Laser alignment of singlet HSiI at 50 GW/cm²

Treat singlet HSiI as a rigid rotor with polarizabilities 14.7, 9.03 and 8.2 Å³ along its principal axes of inertia a, b and c (B3LYP/def2-TZVPPD), in a linearly polarized, nonresonant laser. With no angular momentum about the polarization, a state is a function of the polarization's direction n = (x, y, z) in that frame. In GHz, with L = −i n×∇ on the unit sphere, rounded rotational constants, a coupling of 0.3163 per Å³·GW/cm² and an isotropic shift dropped,

H = 225.7 L_x² + 3.442 L_y² + 3.39 L_z² − 103x² − 13y².

Ignoring nuclear spin, bound the ground level E, the distance δ to the lowest level that is odd under n → −n, and the alignment ⟨x²⟩. All claims are about this model, not about experiment.

Bounds, including derived ones, are rounded outwards (lower ones down, upper ones up). Percentages come from the printed numbers.

Write X = x², Y = y² and Z = z², so that X + Y + Z = 1. Since ‖(iL_x − w·yz)ψ‖² ≥ 0, L_x² ≥ w(Z − Y) − w²YZ for any real w, and cyclically for the other axes. The choices w = (−0.0245, 4.7, −4.6755) give

225.7 L_x² ≥ −5.52965(Z − Y) − 0.135476425YZ,
3.442 L_y² ≥ 16.1774(X − Z) − 76.03378ZX,
3.39 L_z² ≥ −15.849945(Y − X) − 74.1064178475XY,

so H ≥ U ≈ −70.973X − 23.32Y − 21.707Z − 0.135YZ − 76.034ZX − 74.106XY. A quadratic on a triangle is lowest at a corner, or at a stationary point of an edge or of the inside. The corners give −70.973, −23.320 and −21.707, and the stationary points −73.329 at (0.824, 0, 0.176) and −73.334 at (0.822, 0.178, 0). Hence E ≥ −73.34, where the potential alone gives −103.

The table shows what each square is worth, with the other w's optimized again. If the w's add to zero, U is the local energy of the exponential of a quadratic form, as in Barta's method. Slack is the distance to the best upper bound below, −70.338785031, relative to the zero-point energy 32.7.

choice | bound | slack
all three free | −73.34 | 9.2%
sum zero: (−0.0245, 4.7, −4.6755) | −73.34 | 9.2%
without 225.7 L_x² | −73.36 | 9.2%
without 3.442 L_y² | −81.4 | 34%
without 3.39 L_z² | −81.3 | 34%

Here the third free parameter gains almost nothing over Barta's form.

From above, |x|⁴ has ⟨x²⟩ = 9/11 and energy 6.832·16/7 − 103·9/11 − 13/11, so E ≤ −69.83, too high by 1.6% of the zero-point energy. To converge, keep the spherical harmonics of one parity up to degree J (Ritz's upper bound), and among the rest replace the potential by −103. That lowers H and leaves only degree J + 2 coupled, while higher degrees lie above 3.39(J + 4)(J + 5) − 103.

J (even, odd) | E | odd level | δ | time
0, 1 | [−97, −38] | [−86, −57] | [−48, 40] | 7 ms
2, 3 | [−74.8, −66.4] | [−71.0, −69.2] | [−5, 6] | 8 ms
4, 5 | [−70.42, −70.15] | [−70.287, −70.253] | [−0.14, 0.17] | 10 ms
6, 7 | [−70.3394, −70.3360] | [−70.27891, −70.27863] | [0.0570, 0.0608] | 20 ms
8, 9 | [−70.338788, −70.338769] | [−70.2788664, −70.2788653] | [0.059902, 0.059923] | 30 ms
10, 11 | [−70.338785100, −70.338785031] | [−70.278866243, −70.278866214] | [0.0599187, 0.0599189] | 40 ms

This passes the three squares at J = 4. Without the laser δ would be 6.832, so it is now 0.0088 of that. E is concave in the coefficient 103 of −x², with slope −⟨x²⟩. It is at least −69.5302 at 102 and −71.1485 at 104, and at most −70.3387 midway. So (−69.5302 + 70.3387)/1 ≤ ⟨x²⟩ ≤ (−70.3387 + 71.1485)/1, and the a axis of singlet HSiI has 0.8085 ≤ ⟨x²⟩ ≤ 0.8098. The last Ritz state has means (0.809, 0.096, 0.095) for (X, Y, Z), uncertified.

Gaps and ratios use the printed bounds unless stated. Intermediate decimals and uncertified values are each rounded from full precision.